Is there a gap in a qutrit chain with the moves 011 ↔ 220 and 112 ↔ 122?

Each site of an infinite chain has the states |0⟩, |1⟩, |2⟩, and H = Σhᵢ, where hᵢ acts on 3 consecutive sites as P₁ + P₂ + (1/2)P₃, with orthogonal projectors on
P₁: |011⟩ − |220⟩
P₂: 2|112⟩ − |122⟩
P₃: |201⟩
Bound Δ, the infimum of the positive spectrum over all finite defects and domain walls between zero-energy states.

All bounds are rounded outwards (lower ones down, upper ones up). The percentage after “at least” comes from the printed bounds, and is rounded down.

The moves conserve the count N(1) + N(2). Up to period 3, the repeating patterns on which no term acts are 0, 1, 2, 01, 02, 12, 001, 002 and 021.

Upper bounds. H maps a finite defect in such patterns only to other shapes and positions of it, and any positive level among these is at least Δ. A search of hundreds of defects for low levels gave these examples:
- …000 111 000… and …000 2201 000… form a closed class, which stays in place. On it 2H = [[1,−1], [−1,2]]. Here the lowest level is (3 − √5)/4 ≤ 0.1910.
- …000 1111 000…, …000 22011 000… and …000 2222 000… form a closed class, which stays in place. On it 2H = [[1,−1,0], [−1,3,−1], [0,−1,1]]. Here the lowest level is (2 − √3)/2 ≤ 0.1340.
- …000 1112 111…, …000 1122 111…, …000 1222 111…, …000 22012 111… and …000 22022 111… form a closed class, which stays in place. On it 10H = [[13,−4,0,−5,0], [−4,15,−4,0,−5], [0,−4,2,0,0], [−5,0,0,10,0], [0,−5,0,0,5]]. Here the lowest level is at most 0.007495.
- …111 20202 000… reaches more than 1000 shapes. Keeping 3, 10, 40, 200, 1000 of them, always adding the narrowest neighbour (widths up to 6, 7, 8, 11, 14), and minimizing ⟨H²⟩/⟨H⟩, which ignores zero modes, gives Δ ≤ 0.637, 0.00950, 0.00515, 0.00460, 0.00460.

On 4 sites, h₁+h₂ splits the strings on which it acts into connected classes:
0011 0220 (and 3 more with this spectrum): [[1,−1], [−1,1]]/2, eigenvalues 0, 1
0111 2201 (and 1 more with this spectrum): [[1,−1], [−1,2]]/2, characteristic polynomial 4x² − 6x + 1, eigenvalues (3 − √5)/4, (3 + √5)/4
0112 0122 2202: [[13,−4,−5], [−4,2,0], [−5,0,5]]/10, characteristic polynomial x(5x² − 10x + 3), eigenvalues 0, (5 − √10)/5, (5 + √10)/5
0201 (and 3 more with this spectrum): 1/2
1011 1120 1220: [[5,0,−5], [0,8,−4], [−5,−4,7]]/10, characteristic polynomial x(10x² − 20x + 9), eigenvalues 0, (10 − √10)/10, (10 + √10)/10
1112 1122 1222: [[4,−2,0], [−2,5,−2], [0,−2,1]]/5, eigenvalues 0, 3/5, 7/5

On 5 sites, h₁+h₂+h₃ has these lowest classes:
00111 02201 (and 3 more with this spectrum): [[1,−1], [−1,2]]/2, characteristic polynomial 4x² − 6x + 1, eigenvalues (3 − √5)/4, (3 + √5)/4
01111 22011 22220: [[1,−1,0], [−1,3,−1], [0,−1,1]]/2, characteristic polynomial (2x − 1)(4x² − 8x + 1), eigenvalues (2 − √3)/2, 1/2, (2 + √3)/2
01112 01122 01222 22012 22022: [[13,−4,0,−5,0], [−4,15,−4,0,−5], [0,−4,2,0,0], [−5,0,0,10,0], [0,−5,0,0,5]]/10, characteristic polynomial 200x⁵ − 900x⁴ + 1338x³ − 752x² + 139x − 1, eigenvalues 0.00749, 0.363, 0.611, 1.46, …
10111 11201 12201: [[5,0,−5], [0,13,−4], [−5,−4,12]]/10, characteristic polynomial 40x³ − 120x² + 96x − 15, eigenvalues 0.205, 1.04, 1.75
11011 11120 11220 12011 12220: [[5,0,−5,0,0], [0,8,−4,0,0], [−5,−4,15,0,−4], [0,0,0,10,−5], [0,0,−4,−5,7]]/10, characteristic polynomial 200x⁵ − 900x⁴ + 1398x³ − 902x² + 229x − 16, eigenvalues 0.110, 0.391, 0.723, 1.31, …
20112 20122 22202: [[18,−4,−5], [−4,7,0], [−5,0,5]]/10, characteristic polynomial 40x³ − 120x² + 84x − 15, eigenvalues 0.280, 0.645, 2.08

Lower bounds. Let εₘ be the least nonzero level of m consecutive terms with open ends. Terms more than 2 apart commute, so their products are ≥ 0, and ‖h‖ ≤ 1. Squaring the block and adding its translates, as Knabe did, then gives Δ ≥ (mεₘ − 2²)/(m − 2), which no length below makes positive. A semidefinite program also looks for a γ for which H² − γH splits into positive m-term pieces and positive distant products, so Δ ≥ γ.
m | largest matrix | εₘ ≥ | in the class of | unknowns in the program | γ | seconds
3 | 5 | 0.00749 | 01112 | 23 | fails (≈ −0.59) | 0.06
4 | 8 | 0.00749 | 001112 | 127 | fails (≈ −0.26) | 0.2
5 | 16 | 0.00738 | 0101112 | 594 | fails (≈ −0.066) | 0.7
6 | 25 | 0.00708 | 11010112 | 2593 | fails (≈ −0.026) | 8

So Δ ≤ 0.00460, and none of these lower bounds is positive. The level ε₆ exceeds Δ by at least 53%.